BHe⁶⁺ at a bond length of 0.8, lowest π state: a lower bound from the local energy, built term by term

An electron moves around two fixed nuclei on the z axis: A, of charge 5, at z = −0.4, and B, of charge 2, at z = 0.4. The boron nucleus is A, not B. The electron's distances are a from A and b from B. E is the lowest level with angular momentum 1 about the z axis. In atomic units, without the constant Coulomb energy between A and B,
  H = −∇²/2 + V, with V = −5/a − 2/b.
A large variational calculation gives E ≈ −5.07860 (computed), and the continuum for this symmetry starts at 0. The task is to prove a lower bound without a basis set.

Use the prolate spheroidal coordinates λ = 5(a + b)/4 and μ = 5(a − b)/4, and let p = λ² − μ², so that λ ≥ 1, −1 ≤ μ ≤ 1 and V = 15μ/(2p) − 35λ/(2p). The lowest state is unique and has no nodes beyond those that its symmetry forces, so it is χ times a function of λ and μ, where χ = x + iy. As ∇²χ = 0, ∇²(χf) = χΔf, where Δf = ∇²f + 2∇χ·∇f/χ. Then
  |∇λ|² = 25(λ² − 1)/(4p), |∇μ|² = 25(1 − μ²)/(4p), ∇λ·∇μ = 0, Δλ = 25λ/p, Δμ = −25μ/p.

The local energy of φ = χ exp(−S) is
  W = Hφ/φ = V + ΔS/2 − |∇S|²/2.
For any state ψ of this form, integration by parts gives ⟨ψ|H − W|ψ⟩ = ∫|∇ψ − ψ∇φ/φ|²/2 ≥ 0, so E ≥ inf W (Barta's inequality). Here S must be finite inside the region. It may have cusps, but no kink across a surface, which would add a delta function to W. W is concave in the coefficients of S, so optimizing them is a convex problem with one constraint for each configuration, and only a few constraints are active. Adding a multiple of f to S changes W at the rate Δf/2 − ∇S·∇f. It can raise the best bound by at most its coefficient times the sum of these rates, weighted by the active constraints' Lagrange multipliers. Limits are for ε → 0⁺. Where W diverges, the constraint is that its leading coefficient is not negative, and the rates are those of that coefficient. The rates use the printed coefficients. Multipliers and optimized values are only computed. The multipliers add up to 1, apart from those where W diverges, and negligible ones are left out. “Proved” means that W ≥ the bound, with its denominators cleared, was verified rigorously for all configurations by Bernstein subdivision. Proved bounds are rounded down, and the gaps and their percentages come from the bounds and E as printed.

Start with S = αλ + βμ, for which
  W = −25α²(λ² − 1)/(8p) − 25β²(1 − μ²)/(8p) + 5(5α − 7)λ/(2p) + 5(3 − 5β)μ/(2p).
With β = 0.6 and α = 1.4, E ≥ −6.13 is proved, which leaves a gap of 1.1 to the computed E.
At the optimum, the active constraints are:
  (1) λ = 3, μ = 1 (on the axis, 0.80 from B): W = −25α²/8 + 75α/16 − 25β/16 − 45/8, multiplier 1
  (2) λ = 1, μ = ε − 1 (at A): εW → 25α/4 + 25β/4 − 25/2, multiplier 0.45
  (3) λ = 1 + ε, μ = 1 (at B): εW → 25α/4 − 25β/4 − 5, multiplier 0.2
Constraint (1) lies on μ = 1, where
  W = −25α²/8 + 5(3 − 5β)/(2(λ² − 1)) + 5(5α − 7)λ/(2(λ² − 1)).

Each new term comes from a scan of simple ones, with constants sized from the variational wave function. Every candidate in turn is added, with all the coefficients roughly optimized, and one is picked by how much of the gap it closes, with a penalty for a long Δf. The other candidates shown are sampled afterwards, favouring those that gain, but leaving out any that beat it or nearly tie. Pairs of the candidates shown are tried too, though some may be skipped. A pair is kept only if it looks clearly better than those tried that include the term picked and have no tiny coefficient. The search also tries dropping a term that it added earlier, or changing any constant in it. These tries are reported only when they are adopted.

Round 1. About 25 candidates are tried for a term γf, including these:
  f = ln(3 + μ), Δf = (25(μ² − 1)/(3 + μ)² − 100μ/(3 + μ))/(4p).
  f = ln(3 − μ²), Δf = (50(5μ² − 1)/(3 − μ²) + 100(μ⁴ − μ²)/(3 − μ²)²)/(4p).
  f = ln(0.5 + μ²), Δf = (50(1 − 5μ²)/(0.5 + μ²) + 100(μ⁴ − μ²)/(0.5 + μ²)²)/(4p).
  f = ln(λ² + μ²), Δf = 25(2 + 3λ² + 3μ²)/(2(λ² + μ²)²).
With all the coefficients optimized again:
  f | rates at (1), (2), (3) | weighted sum | best γ | bound
  ln(3 + μ) | −0.39, 3.1, −1.6 | 0.69 | 2.5 | −5.26
  ln(3 − μ²) | 1.6, 6.3, 6.3 | 5.7 | 0.34 | −5.19
  ln(0.5 + μ²) | −2.1, −8.3, −8.3 | −7.5 | −0.14 | −5.34
  ln(λ² + μ²) | −3.3, 0, 0 | −3.3 | no gain (meaning under about 1% of what is left to gain)
Keep ln(3 − μ²), so that S = αλ + βμ + γ ln(3 − μ²).
With γ = 0.35, β = 0.657 and α = 1.22, E ≥ −5.188 is proved, which leaves a gap of 0.11.
At the optimum, the active constraints are:
  (1) λ = 2.11, μ = −0.51 (0.64 from A): multiplier 0.8
  (2) λ = 2.1, μ = 0.7 (0.56 from B): multiplier 0.2

Round 2. About 25 candidates are tried for a term δf, including these:
  f = ln(1 + λ), Δf = (100λ/(1 + λ) − 25(λ² − 1)/(1 + λ)²)/(4p).
  f = 1/λ², Δf = −25(3/λ⁴ + 1/λ²)/(2p).
  f = ln(λ² + μ²).
  f = ln(1 + λ + μ), Δf = (100(λ − μ)/(1 + λ + μ) + 25(μ² − λ²)/(1 + λ + μ)²)/(4p).
  f = μ²/λ, Δf = 25(1/λ − μ²/λ³ − 6μ²/λ)/(2p).
One more from the sample is left out, because its weighted sum of rates is unreliable.
With all the coefficients optimized again:
  f | rates at (1), (2) | weighted sum | best δ | bound
  ln(1 + λ) | −0.26, −0.26 | −0.26 | −0.21 | −5.132
  1/λ² | 0.78, 0.82 | 0.79 | 0.026 | −5.167
  ln(λ² + μ²) | −0.89, −1.4 | −0.99 | −0.042 | −5.147
  ln(1 + λ + μ) | −0.21, −0.89 | −0.35 | −0.11 | −5.155
  μ²/λ | 0.35, −1.1 | 0.06 | 0.046 | −5.185
Keep ln(1 + λ), so that S = αλ + βμ + γ ln(3 − μ²) + δ ln(1 + λ).
With δ = −0.21, γ = 0.34, β = 0.654 and α = 1.281, E ≥ −5.135 is proved, which leaves a gap of 0.056.
At the optimum, the active constraints are:
  (1) λ = 1.97, μ = −0.51 (0.58 from A): multiplier 0.72
  (2) λ = 1.94, μ = 0.69 (0.50 from B): multiplier 0.18
  (3) λ = 1/ε + 1, μ = 0 (far away, in the midplane): W → −25α²/8, multiplier 0.1
Constraint (3) lies on λ = 1/ε + 1, where
  W → −25α²/8.

Round 3. Try other constants in the term ln(3 − μ²), written as ln(1 + k − μ²):
  k = 0.3: −5.192
  k = 1: −5.149
  k = 5: −5.123
  k = 10: −5.124
Keep k = 5, so that S = αλ + βμ + γ ln(6 − μ²) + δ ln(1 + λ).
With δ = −0.21, γ = 0.7, β = 0.645 and α = 1.28, E ≥ −5.124 is proved, which leaves a gap of 0.045.
At the optimum, the active constraints are:
  (1) λ = 1.96, μ = −0.46 (0.60 from A): multiplier 0.78
  (2) λ = 1.97, μ = 0.86 (0.44 from B): multiplier 0.12
  (3) λ = 1/ε + 1, μ = 0 (far away, in the midplane): W → −25α²/8, multiplier 0.1

Round 4. About 20 candidates are tried for a term ηf, including these:
  f = ln(1.3 + μ), Δf = (25(μ² − 1)/(1.3 + μ)² − 100μ/(1.3 + μ))/(4p).
  f = μ/(1 + λ), Δf = −75μ/(2(1 + λ)(λ² − μ²)).
  f = ln(2 + μ), Δf = (25(μ² − 1)/(2 + μ)² − 100μ/(2 + μ))/(4p).
  f = μ⁵, Δf = 125(μ³ − 2μ⁵)/p.
With all the coefficients optimized again:
  f | rates at (1), (2), (3) | weighted sum | best η | bound
  ln(1.3 + μ) | −0.30, −1.7, 0 | −0.44 | −0.055 | −5.101
  μ/(1 + λ) | 0.145, −1.13, 0 | −0.023 | no gain
  ln(2 + μ) | 0.076, −1.3, 0 | −0.097 | −0.50 | −5.089
  μ⁵ | −1.2, −6.7, 0 | −1.7 | −0.016 | −5.104
Keep ln(2 + μ), so that S = αλ + βμ + γ ln(6 − μ²) + δ ln(1 + λ) + η ln(2 + μ).
With η = −0.5, δ = −0.218, γ = 1.103, β = 0.8986 and α = 1.276, E ≥ −5.0892 is proved, which leaves a gap of 0.011.
At the optimum, the active constraints are:
  (1) λ = 1.97, μ = −0.49 (0.59 from A): multiplier 0.57
  (2) λ = 1.96, μ = 0.37 (0.64 from B): multiplier 0.29
  (3) λ = 1/ε + 1, μ = 0 (far away, in the midplane): W → −25α²/8, multiplier 0.1
  (4) λ = 2, μ = −1 (on the axis, 0.40 from A): multiplier 0.04
Constraint (4) lies on μ = −1, where
  W = 25δλ/(2(1 + λ)(λ² − 1)) − 25δ/(8(1 + λ)²) + 5(5β + 2γ + 5η − 3)/(2(λ² − 1)) + 5(5α − 7)λ/(2(λ² − 1)) − 25(α + δ/(1 + λ))²/8.

Round 5. Try other constants in the term ln(1 + λ), written as ln(k + λ):
  k = 0.2: −5.0915
  k = 0.5: −5.0862
  k = 3: −5.1112
  k = 5: −5.1209
Keep k = 0.5, so that S = αλ + βμ + γ ln(6 − μ²) + δ ln(0.5 + λ) + η ln(2 + μ).
With η = −0.5, δ = −0.16, γ = 1.103, β = 0.8985 and α = 1.267, E ≥ −5.0864 is proved, which leaves a gap of 0.0078.
At the optimum, the active constraints are:
  (1) λ = 2.37, μ = −0.5 (0.75 from A): multiplier 0.54
  (2) λ = 2.38, μ = 0.37 (0.80 from B): multiplier 0.33
  (3) λ = 2.4, μ = −1 (on the axis, 0.56 from A): multiplier 0.07
  (4) λ = 1, μ = −0.49 (between A and B, 0.20 from A): multiplier 0.04
  (5) λ = 1, μ = 0.37 (between A and B, 0.25 from B): multiplier 0.02
Constraint (4) lies on λ = 1, where
  W = 5(15α + 10δ − 21)/(6(1 − μ²)) + 5(3 − 5β)μ/(2(1 − μ²)) − 25ημ/(2(1 − μ²)(2 + μ)) + 25γμ²/((1 − μ²)(6 − μ²)) − 25η/(8(2 + μ)²) − 25γ/(4(6 − μ²)) − 25γμ²/(2(6 − μ²)²) − 25(β + η/(2 + μ) − 2γμ/(6 − μ²))²/8.

Round 6. About 20 candidates are tried for a term ζf, including these:
  f = ln(10 + λ − μ), Δf = (100(λ + μ)/(10 + λ − μ) + 25(μ² − λ²)/(10 + λ − μ)²)/(4p).
  f = μ⁵.
  f = 1/λ².
  f = ln(1.3 + μ).
  f = μ/λ, Δf = −25(μ/λ³ + 3μ/λ)/(2p).
With all the coefficients optimized again:
  f | rates at (1), (2), (3), (4), (5) | weighted sum | best ζ | bound
  ln(10 + λ − μ) | −0.135, 0.00871, −0.308, 1.12, 2.16 | −0.0036 | no gain
  μ⁵ | −0.93, 0.37, 13, −6.4, 2.3 | 0.32 | 0.0010 | −5.0861
  1/λ² | 0.66, 0.64, 0.75, −33, −29 | −1.3 | −0.0036 | −5.0833
  ln(1.3 + μ) | −0.053, −1.0, 8.8, −0.64, −6.4 | 0.10 | 0.0071 | −5.0858
  μ/λ | −0.0779, −0.366, 0.421, 11.4, −14.1 | 0.041 | no gain
Keep 1/λ², so that S = αλ + βμ + γ ln(6 − μ²) + δ ln(0.5 + λ) + η ln(2 + μ) + ζ/λ².
With ζ = −0.004, η = −0.5, δ = −0.176, γ = 1.103, β = 0.8984 and α = 1.2722, E ≥ −5.0835 is proved, which leaves a gap of 0.0049.
At the optimum, the active constraints are:
  (1) λ = 2.73, μ = 0.37 (0.94 from B): multiplier 0.564
  (2) λ = 1.42, μ = −0.49 (0.37 from A): multiplier 0.26
  (3) λ = 2.7, μ = −0.5 (0.88 from A): multiplier 0.11
  (4) λ = 2.8, μ = −1 (on the axis, 0.72 from A): multiplier 0.06
  (5) λ = 1.4, μ = −1 (on the axis, 0.16 from A): multiplier 0.005
  (6) λ = 1.4, μ = 0.4 (0.40 from B): multiplier 0.001

Round 7. About 19 candidates are tried for a term κf, including these:
  f = ln(1.3 − μ²), Δf = (50(5μ² − 1)/(1.3 − μ²) + 100(μ⁴ − μ²)/(1.3 − μ²)²)/(4p).
  f = ln(0.5 + μ²).
  f = ln(2 + λ + μ), Δf = (100(λ − μ)/(2 + λ + μ) + 25(μ² − λ²)/(2 + λ + μ)²)/(4p).
  f = ln(1 + λ + μ).
  f = ln(1.3 + μ).
With all the coefficients optimized again:
  f | rates at (1), (2), (3), (4), (5), (6) | weighted sum | best κ | bound
  ln(1.3 − μ²) | −0.12, −2.3, −0.57, 12, 87, −0.22 | 0.43 | 0.0016 | −5.0829
  ln(0.5 + μ²) | −0.54, −0.62, −0.22, −2.4, −17, −3.0 | −0.72 | −0.0050 | −5.0806
  ln(2 + λ + μ) | −0.73, 2.1, −0.56, −0.39, 9.4, 0.16 | 0.096 | no gain
  ln(1 + λ + μ) | −0.94, 2.9, −0.81, −0.64, 15, 0.11 | 0.17 | no gain
  ln(1.3 + μ) | −0.75, −0.27, −0.040, 6.1, 43, −3.1 | 0.080 | 0.0072 | −5.0829
Keep ln(0.5 + μ²), so that S = αλ + βμ + γ ln(6 − μ²) + δ ln(0.5 + λ) + η ln(2 + μ) + ζ/λ² + κ ln(0.5 + μ²).
With κ = −0.005, ζ = −0.004, η = −0.413, δ = −0.177, γ = 0.9762, β = 0.85608 and α = 1.27204, E ≥ −5.08068 is proved, which leaves a gap of 0.0021.

So far, S = 1.27204λ + 0.85608μ + 0.9762 ln(6 − μ²) − 0.177 ln(0.5 + λ) − 0.413 ln(2 + μ) − 0.004/λ² − 0.005 ln(0.5 + μ²)
gives E ≥ −5.08068. The gap is 0.20% of the first one, and 0.041% of the binding energy. Optimized, all the terms give −5.0806, and leaving out one that was added earlier would give:
  without ln(6 − μ²): −5.159
  without ln(0.5 + λ): −5.123
  without ln(2 + μ): −5.109
  without 1/λ²: −5.0835

The search went further. Those steps are left out, as each gained little or was not proved, but they did lead to a better bound. The best one proved is E ≥ −5.0805, which leaves a gap of 0.0019, and comes from
  S = 1.272λ + 0.86897μ + 1.0013 ln(6 − μ²) − 0.177 ln(0.5 + λ) − 0.439 ln(2 + μ) − 0.004/λ² − 0.0044 ln(0.5 + μ²) + 0.0006 ln(1.3 − μ²).